Order of two Bloch levels at Γ in a face-centred cubic lattice with space group Fd3̄c

A particle in the infinite continuum has H = −∇² + V, with

V = 1.5 C₁
C₁ = cos(7x + 3y + z) − cos(7x + 3y − z) + cos(7x − 3y + z) + cos(7x − 3y − z) − cos(7x + y + 3z) − cos(7x + y − 3z) + cos(7x − y + 3z) − cos(7x − y − 3z) + cyclic

Lengths are in units of a/2π and energies of (2πħ/a)²/2m, for a cube of side a. Reciprocal vectors G = (h, j, l) have integer entries that are all even or all odd, and |G|² = h² + j² + l².

At Bloch vector k = (0, 0, 0), sector A is odd under (x, y, z) → (−x, y + π/2, z + π/2), (−y + 3π/2, −x + π/2, z) and (z, y + π, x). Sector B is even under (−x, y + π/2, z + π/2), and odd under (x, −z + 3π/2, −y + π/2) and (z, y + π, x). Bound their lowest levels, E_A and E_B, and Δ = E_B − E_A. “+ cyclic” adds the two images, under x → y → z → x, of all the terms before it in its sum.

Bounds are rounded outwards (lower ones down, upper ones up), and each term in a sum's upper bound is rounded up. Percentages and bounds on Δ come from the printed numbers.

Term by term V ≥ −(1.5×24) = −36, and subdividing the cell proves V ≥ v = −15.6.

Sector A has symmetrized waves of kinetic energy 3, 11, 19, …, of which five are needed.

function | kinetic energy t | mean square
f₁ = sin(x + y) cos z + cos(x − y) sin z | 3 | 1/2
f₂ = sin 6x cos 4y − sin 6x cos 4z + cyclic | 52 | 3/2
f₃ = cos 6x sin 4y cos 2z − cos 6x cos 2y sin 4z + cyclic | 56 | 3/4
f₄ = cos 8x sin 2y − cos 8x sin 2z + cyclic | 68 | 3/2
f₅ = cos 8x cos 4y sin 2z − cos 8x sin 2y cos 4z + cyclic | 84 | 3/4

C₁f₁ = −f₂ + f₃ − f₄ + f₅
Vf₁ = −1.5 f₂ + 1.5 f₃ − 1.5 f₄ + 1.5 f₅

So f₁ has energy θ = 3, and squared couplings (after normalization) w₂ = 1.5²×3 = 6.75, w₃ = 1.5²×(3/2) = 3.375, w₄ = 1.5²×3 = 6.75 and w₅ = 1.5²×(3/2) = 3.375. W = V − v is nonnegative with mean 15.6 in f₁, so Cauchy–Schwarz gives W ≥ |Wf₁⟩⟨Wf₁|/⟨f₁, Wf₁⟩ (Aronszajn). This rank-one term lifts the lowest level of −∇² + v from −12.6 to at least E, for any E between that and the next level, −4.6, at which Σ w/(t + v − E) ≤ 15.6²/(E + 12.6) − 15.6. At E = −4.61 the left side is 6.75/41.01 + 3.375/45.01 + 6.75/57.01 + 3.375/73.01 ≤ 0.165 + 0.075 + 0.119 + 0.047 = 0.406 and the right is at least 14.858, so E_A ≥ −4.61. V averages 0 in f₂, so f₁ + u f₂ has energy (3 − 9 u + 156 u²)/(1 + 3 u²), and u = 0.031 gives E_A ≤ 2.87.

Sector B starts at t = 3, 11, 19, …, of which five are needed.

function | t | mean square
g₁ = sin(x + y) sin z + cos(x − y) cos z | 3 | 1/2
g₂ = sin 6x sin 2y − sin 6x sin 2z + cyclic | 40 | 3/2
g₃ = sin 6x cos 4y sin 2z − sin 6x sin 2y cos 4z + cyclic | 56 | 3/4
g₄ = cos 8x cos 4y − cos 8x cos 4z + cyclic | 80 | 3/2
g₅ = sin 8x sin 4y cos 2z − sin 8x cos 2y sin 4z + cyclic | 84 | 3/4

C₁g₁ = g₂ − g₃ + g₄ + g₅
Vg₁ = 1.5 g₂ − 1.5 g₃ + 1.5 g₄ + 1.5 g₅

Here θ = 3, and w₂ = 1.5²×3 = 6.75, w₃ = 1.5²×(3/2) = 3.375, w₄ = 1.5²×3 = 6.75 and w₅ = 1.5²×(3/2) = 3.375. Now W has mean 15.6, and E = −4.61 lies between −12.6 and −4.6. The sum is 6.75/29.01 + 3.375/45.01 + 6.75/69.01 + 3.375/73.01 ≤ 0.233 + 0.075 + 0.098 + 0.047 = 0.453, against 15.6²/7.99 − 15.6 ≥ 14.858, so E_B ≥ −4.61. V averages 0 in g₂, so g₁ + u g₂ has energy (3 + 9 u + 120 u²)/(1 + 3 u²), and u = −0.04 gives E_B ≤ 2.82.

So far −7.48 ≤ Δ ≤ 7.43, which leaves the order open. Now let P project on a sector's n functions of least kinetic energy, listed above or not. Ritz's upper bound ignores the rest. Schur's lower bound keeps the couplings to them, but lowers V to −15.6 among them. Aronszajn's lowers W = V + 15.6 ≥ 0 to WP(PWP)⁻¹PW, and also bounds the second level, which Temple's inequality needs.

sector | n | Ritz (upper) | Schur | Aronszajn | Temple | (upper − best lower)/splitting | time
A | 1 | 3.00 | −4.61 | −4.61 | no bound | 2.7×10⁴% | 4 ms
A | 3 | 3.00 | 2.51 | 2.53 | −13.85 | 1671% | 4 ms
A | 7 | 3.00 | 2.51 | 2.53 | 0.27 | 1671% | 4 ms
A | 16 | 2.689 | 2.635 | 2.636 | 2.231 | 188% | 6 ms
A | 38 | 2.64596 | 2.64505 | 2.64507 | 2.62811 | 3.2% | 10 ms
A | 87 | 2.645151 | 2.645138 | 2.645138 | 2.644757 | 0.046% | 24 ms
A | 196 | 2.64513911 | 2.64513907 | 2.64513905 | 2.64513714 | 0.00014% | 85 ms
B | 1 | 3.00 | −4.61 | −4.61 | no bound | 2.7×10⁴% | 4 ms
B | 3 | 3.00 | 2.43 | 2.45 | 0.37 | 1955% | 4 ms
B | 7 | 2.82 | 2.56 | 2.56 | 1.08 | 924% | 4 ms
B | 16 | 2.76 | 2.58 | 2.58 | 1.44 | 640% | 5 ms
B | 36 | 2.61791 | 2.61691 | 2.61693 | 2.59936 | 3.5% | 9 ms
B | 80 | 2.617078 | 2.617002 | 2.617003 | 2.614931 | 0.27% | 18 ms
B | 177 | 2.61700752 | 2.61700743 | 2.61700743 | 2.61700345 | 0.00032% | 66 ms

Hence −0.02813168 ≤ Δ ≤ −0.02813155, and B is lower.

First-order perturbation theory gives Δ = 0, missing the splitting. Second order gives 3 − 6.75/49 − 3.375/53 − 6.75/65 − 3.375/81 ≈ 2.6531 for A, which is provably too high, by about 28% of |Δ|. For B it gives 3 − 6.75/37 − 3.375/53 − 6.75/77 − 3.375/81 ≈ 2.6246, which is provably too high, by about 27% of |Δ|.

Against E_A ≈ 2.645, at n = 7 the Ritz value, 3.001, is 0.356 too high and the Schur bound, 2.512, is 0.133 too low. The omitted part of the state has mean kinetic energy 60 and mean potential −1 (uncertified), where the bound assumes −15.6. Giving every omitted function the least of their kinetic energies, 43, makes the Schur bound 2.165, which multiplies its error by 3.6. Using the floor −36 instead makes the Schur bound 1.975, which multiplies its error by 5.0.